Weighted clusters for the spin-1/2 XXZ model in a field on the frustrated bilayer breathing kagome lattice, J = (1, 0.5, 1, 0.4, 1), Δ = 0.5, h = 0.8

Spins 1/2 sit on the infinite frustrated bilayer breathing kagome lattice. Its 2D cell has six sites (A1 to A6), and A4(0,−1) is A4 shifted by (0,−1) cells. Each cell's 27 bonds form five symmetry classes:
class 1, J₁ = 1: A1–A4, A1–A5, A2–A3, A2–A6, A3–A6, A4–A5 (in a layer, making triangles)
class 2, J₂ = 0.5: A1–A4(0,−1), A1–A5(1,−1), A2–A3(0,−1), A2–A6(1,−1), A3–A6(1,0), A4–A5(1,0) (in a layer, making triangles)
class 3, J₃ = 1: A1–A2, A3–A4, A5–A6 (rungs, making dimers)
class 4, J₄ = 0.4: A1–A3, A1–A6, A2–A4, A2–A5, A3–A5, A4–A6 (diagonals between the layers, making hexagons)
class 5, J₅ = 1: A1–A3(0,−1), A1–A6(1,−1), A2–A4(0,−1), A2–A5(1,−1), A3–A5(1,0), A4–A6(1,0) (diagonals between the layers, making hexagons)
H = Σ J (SˣᵢSˣⱼ + SʸᵢSʸⱼ + Δ SᶻᵢSᶻⱼ) − h Σ Sᶻᵢ counts each bond once, with Δ = 0.5, h = 0.8 and ħ = 1. Bound the ground-state energy per site, e.

Bounds are rounded outwards (lower ones down, upper ones up). Gaps and percentages come from the printed numbers.

Let t₁, t₂, t₃, t₄, t₅ be the means of ⟨SˣSˣ + SʸSʸ⟩ over each class, z₁, z₂, z₃, z₄, z₅ those of ⟨SᶻSᶻ⟩ over each class and m that of ⟨Sᶻ⟩ over the sites. Then e = t₁ + 0.5 t₂ + 0.5 t₃ + 0.4 t₄ + t₅ + 0.5 z₁ + 0.25 z₂ + 0.25 z₃ + 0.2 z₄ + 0.5 z₅ − 0.8 m. Let each bond take the field (2/17)|J| from each end. One bond splits by its total Sᶻ, with levels −0.625, 0.375, 1/136, 33/136 in classes 1, 3 and 5; −0.3125, 0.1875, 1/272, 33/272 in class 2; −0.25, 0.15, 1/340, 33/340 in class 4. Term by term, e ≥ −(5/2) × 0.625 − 0.3125 − 0.25 = −2.1250.

Any state bounds e from above. These repeat a unit along the given cell vectors, perhaps with commuting or disjoint gates on top, so that interval arithmetic can evaluate them on the infinite lattice.
optimized unit | repeated by | e ≤
18 unentangled spins | (1,1) (1,−2) | −0.3783
18 spins with 81 commuting gates exp(−iθSᶻSᶻ), one a bond, in local axes | (1,1) (1,−2) | −0.4621
two 12-site clusters | (2,0) (0,2) | −0.4610
one 16-site and one 2-site cluster joined by two 4-site and two 3-site gates | (1,1) (1,−2) | −0.4810

For Anderson's cluster bound, spread one cell's total couplings, 6 for t₁, 3 for t₂, 3 for t₃, 2.4 for t₄, 6 for t₅, 3 for z₁, 1.5 for z₂, 1.5 for z₃, 1.2 for z₄, 3 for z₅ and −4.8 for m, over the matching terms in a cluster, to make an operator W. Averaged over its symmetry copies, ⟨W⟩ = 6e in the ground state, so e ≥ λ/6 for its lowest eigenvalue λ. The weights can be tuned, and other terms added with weights that cancel over equivalent places, since neither changes that average. These are six of 50 clusters tried with tuned weights, each the best trade-off of bound and simplicity in its size range, except V, picked as a weaker contrast:
I, A1 with five of its nine neighbours: A1, A2, A4(0,−1), A5(1,−1), A3, A6
II, A1 with seven of its nine neighbours: A1, A2, A4(0,−1), A5(1,−1), A3(0,−1), A6(1,−1), A4, A5
III, a tetrahedron with two of its ten neighbours and four further sites: A1, A2, A3, A4, A5, A6, A3(−1,0), A4(−1,0), A1(−1,1), A2(−1,1)
IV, A1 with its nine neighbours and two further sites: A1, A2, A4(0,−1), A5(1,−1), A3(0,−1), A6(1,−1), A4, A5, A3, A6, A4(−1,0), A5(1,0)
V, a class-1 triangle with nine of its 15 neighbours: A1, A4, A5, A2, A3, A6, A1(0,1), A4(−1,0), A4(0,−1), A5(1,0), A1(−1,1), A5(1,−1)
VI, a tetrahedron with its ten neighbours: A1, A2, A3, A4, A5, A6, A5(1,0), A6(1,0), A5(1,−1), A6(1,−1), A1(0,1), A2(0,1), A3(0,−1), A4(0,−1)

The table has certified lower bounds on e, with the number of free weights in brackets. The gap is from a row's best bound to the best trial state's energy, relative to that energy's magnitude, 0.4810.
cluster | sites | bonds by class | equal weights | tuned weights | added pair terms | added three-site terms | gap | seconds
I | 6 | 3+3+1+2+2 | −0.7640 | −0.6141 (7) | none free | −0.6095 (9) | 27% | 0.4
II | 8 | 3+6+3+2+6 | −0.6427 | −0.5683 (18) | none free | −0.5612 (54) | 17% | 1
III | 10 | 6+6+5+6+6 | −0.5873 | −0.5311 (14) | none free | −0.5277 (40) | 9.7% | 4
IV | 12 | 6+8+5+6+8 | −0.6077 | −0.5294 (34) | −0.5284 (50) | not run | 9.9% | 13
V | 12 | 6+9+3+6+6 | −0.6654 | −0.5513 (6) | none free | −0.5498 (16) | 14% | 5
VI | 14 | 6+12+7+6+12 | −0.5730 | −0.5199 (21) | −0.5186 (29) | not run | 7.8% | 22
On VI, tuned weights close 58% of the gap from −0.5730 and added pair terms 1.4%. The 10 sites of III beat the 12 of V by 0.0221.

Number the sites of I from 1 to 6. Each row's terms share its weight evenly.
for | terms | equal weight | mean in a ground state of that W | tuned weight
t₁ | 2–5, 2–6 | 4 | 0.000 | 4.613
t₁ | 5–6 | 2 | −0.500 | 1.387
t₂ | 1–3, 1–4 | 2 | 0.107 | 1.172
t₂ | 3–4 | 1 | 0.107 | 1.828
t₃ | 1–2 | 3 | −0.269 | 3
t₄ | 1–5, 1–6 | 2.4 | 0.000 | 2.4
t₅ | 2–3, 2–4 | 6 | −0.269 | 6
z₁ | 2–5, 2–6 | 2 | 0.000 | 2.853
z₁ | 5–6 | 1 | −0.250 | 0.147
z₂ | 1–3, 1–4 | 1 | 0.143 | 1.129
z₂ | 3–4 | 0.5 | 0.143 | 0.371
z₃ | 1–2 | 1.5 | −0.143 | 1.5
z₄ | 1–5, 1–6 | 1.2 | 0.000 | 1.2
z₅ | 2–3, 2–4 | 3 | −0.143 | 3
m | 1 | −0.8 | 0.393 | −1.04
m | 2 | −0.8 | −0.180 | −1.982
m | 3, 4 | −1.6 | 0.393 | −0.724
m | 5, 6 | −1.6 | 0.000 | −1.054
Equal weights let t₁ be −0.500 on 5–6 but 0.000 on the equivalent 2–5. Tuning gives these two terms the weights 1.4 and 2.3, and both means become −0.122 in a mixture of the tuned W's lowest states. For total Sᶻ = −2, −1, 0, 1, 2, W's lowest levels are −2.1604, −3.6837, −3.6842, −3.6841, −3.6842, and no other sector goes below the least of them. With these rounded weights, interval Cholesky factorization proves W ≥ −3.6843, so e ≥ −0.6141.

The best lower bound is the table's entry for VI with added pair terms, whose certificate isn't printed. So −0.5186 ≤ e ≤ −0.4810, which is 0.1027 to 0.1403 below the unentangled state's −0.3783.
uncertified mean | optimum of cluster VI | best trial state | difference × coefficient in e
t₁ | −0.1362 | −0.1138 | 0.0224
t₂ | 0.1633 | 0.1953 | 0.0160
t₃ | −0.1987 | −0.2504 | −0.0259
t₄ | 0.0630 | 0.0822 | 0.0077
t₅ | −0.2573 | −0.2520 | 0.0053
z₁ | −0.0473 | −0.0282 | 0.0096
z₂ | 0.0350 | 0.0263 | −0.0022
z₃ | −0.0503 | −0.0564 | −0.0015
z₄ | 0.0163 | 0.0172 | 0.0002
z₅ | −0.0821 | −0.0563 | 0.0129
m | 0.0840 | 0.0928 | −0.0070
The last column adds up to 0.0375, which differs from cluster VI's gap of 0.0376 owing to rounding.

Retuning cluster IV, without added terms, at other values of h gives these bounds, beside some of its uncertified means:
h | e ≥ | m
0.2 | −0.5003 | 0.02
0.4 | −0.5062 | 0.04
0.6 | −0.5158 | 0.06
1 | −0.5497 | 0.12
1.2 | −0.5766 | 0.15
1.6 | −0.6473 | 0.20
Used as a trial state at another h, the original ground state has energy e + (−m)(h − 0.8), which can't be below that row's bound. Since e ≤ −0.4810, h = 1.6 gives m ≤ (−0.6473 + 0.4810)/(−0.8) ≤ 0.208 and h = 0.2 gives m ≥ (−0.5003 + 0.4810)/0.6 ≥ −0.033.